Moment bounds for a linear bridge between formally t₂g³ and t₂g⁵ ions

The cluster has eight orbitals and 12 electrons, with model parameters in eV:
- ion A: orbitals xz, yz and xy at ε = −3.8, with xz raised by 1; U = 4, J = 0.8
- ligand L: orbitals x and y at ε = 0; no interaction
- ion B: orbitals xz, yz and xy at ε = −7, with xz raised by 1; U = 4, J = 0.8
Each atom has Σ εᵢnᵢ + U Σ nᵢ↑nᵢ↓, plus Kanamori's (U − 5J/2)nᵢnⱼ − 2J Sᵢ·Sⱼ + J(c†ᵢ↑c†ᵢ↓cⱼ↓cⱼ↑ + h.c.) for each pair of its orbitals. The hopping −t Σσ (c†ᵢσ cⱼσ + h.c.) has t = 0.9 for A(xz)–L(x), A(yz)–L(y), B(xz)–L(x) and B(yz)–L(y).

E(S) is this finite model's lowest energy with total spin S, measured from −15.6 eV, the rounded minimum without hopping. Do high-degree operators on single atoms or bilinears between atoms give the better lower bound?

Bounds are rounded outwards (lower ones down, upper ones up). Gaps and percentages come from the printed numbers, and those marked ≤ are rounded up.

Writing n(s) for n electrons with spin s, the interacting atoms have these lowest energies at and near their fillings:
- A: 2(0) at −4.4; 2(1) at −6; 3(1/2) at −3.681; 3(3/2) at −5.6; 4(0) at 0.4; 4(1) at −0.6
- B: 4(0) at −12.4; 4(1) at −13.4; 5(1/2) at −10; 6(0) at −4

Without hopping, a lowest state has 3(3/2) on A, 4(0) on L and 5(1/2) on B, at −5.6 − 10. With it, numerical eigenvectors give E(0) ≤ 0.8788, E(1) ≤ −0.44246 and E(2) ≤ −0.42980. For certified lower bounds we minimize ⟨H⟩ over symmetric moments that make ⟨X†Y⟩ positive semidefinite for X and Y in one list for the whole cluster, in a state annihilated by Σnᵢ − 12, by the total Sᶻ − S and S⁺, and by operators that lead to an impossible sector. The list always has 1, c, c† and the bilinears within each atom.

One route adds the bilinears between atoms, which gives the D, Q and G conditions. The other makes each interacting atom's density matrix positive, and adds the spin-½ parts of its cubic operators c†cc and quintic ones c†c†ccc, with adjoints, in which just one orbital, a hopping one, appears an odd number of times. For example, with A's orbitals numbered in order, the commutator of c₁↑ with that atom's energy is −2.8c₁↑ + 4n₁↓c₁↑ + 1.6n₂↑c₁↑ + 2.4n₂↓c₁↑ − 0.8S⁻₂c₁↓ + 0.8c†₁↓c₂↓c₂↑ + 1.6n₃↑c₁↑ + 2.4n₃↓c₁↑ − 0.8S⁻₃c₁↓ + 0.8c†₁↓c₃↓c₃↑. Sets that were too large or didn't converge for S = 1 are left out.

constraints | moments for each S | seconds | E(1) ≥ | E(2) ≥ | gap/|E(1)|
atomic density matrices | 378, 378 | 0.9 | −0.700 | −0.4623 | 58%
those + cubic | 686, 686 | 2.3 | −0.4753 | −0.42993 | 7.4%
those + cubic + quintic | 3498, 3498 | 246 | −0.4710 | −0.42993 | 6.5%
DQG | 678, 678 | 1.9 | −0.44265 | −0.42981 | 0.043%
DQG + atomic density matrices | 798, 798 | 6.6 | −0.44262 | −0.42981 | 0.036%

For the triplet, which hopping takes down to −0.442 eV, DQG ends within 0.19 meV, while the atomic route leaves 28.54 meV. The trial states put the quintet 12.66 meV above the triplet, and the table proves at least 12.65 meV. These are some uncertified optimal moments for S = 1, each rounded on its own, where a hop is Σσ (c†c + h.c.).

mean of | first row | with cubic | DQG | last row | trial state, symmetrized
electrons in A(xz) | 1.000 | 1.018 | 1.024 | 1.024 | 1.024
electrons in A(yz) | 1.000 | 1.043 | 1.038 | 1.038 | 1.038
electrons in A(xy) | 1.146 | 1.034 | 1.000 | 1.000 | 1.000
electrons in L(x) | 1.901 | 1.944 | 1.954 | 1.954 | 1.954
electrons in L(y) | 1.953 | 1.962 | 1.967 | 1.967 | 1.967
electrons in B(xz) | 1.032 | 1.014 | 1.022 | 1.022 | 1.022
electrons in B(yz) | 1.968 | 1.985 | 1.995 | 1.995 | 1.995
electrons in B(xy) | 2.000 | 2.000 | 2.000 | 2.000 | 2.000
spin squared on A | 3.476 | 3.574 | 3.639 | 3.639 | 3.640
spin squared on B | 0.750 | 0.752 | 0.734 | 0.734 | 0.734
hop A(xz)–L(x) | 0.565 | 0.334 | 0.311 | 0.311 | 0.311
hop A(yz)–L(y) | 0.433 | 0.379 | 0.356 | 0.356 | 0.355
hop L(x)–B(xz) | 0.562 | 0.362 | 0.315 | 0.315 | 0.315
hop L(y)–B(yz) | 0.077 | 0.045 | 0.024 | 0.024 | 0.024
spin product of A and B | −1.102 | −1.159 | −1.192 | −1.192 | −1.192

Scaling every hopping changes the comparison as follows.

S | factor | E(S) ≤ | with cubic | gap | DQG | gap
1 | 0.25 | −0.027044 | −0.0281 | 3.9% | −0.027045 | ≤0.01%
1 | 0.5 | −0.10869 | −0.1137 | 4.6% | −0.10871 | ≤0.02%
1 | 2 | −1.8639 | −2.125 | 14% | −1.8696 | 0.31%
1 | 4 | −7.3837 | −7.980 | 8.1% | −7.3894 | 0.077%
2 | 0.25 | −0.026992 | −0.026993 | ≤0.01% | −0.026993 | ≤0.01%
2 | 0.5 | −0.10787 | −0.10788 | ≤0.01% | −0.10788 | ≤0.01%
2 | 2 | −1.66945 | −1.6725 | 0.18% | −1.66947 | ≤0.01%
2 | 4 | −5.60308 | −5.6202 | 0.31% | −5.60309 | ≤0.01%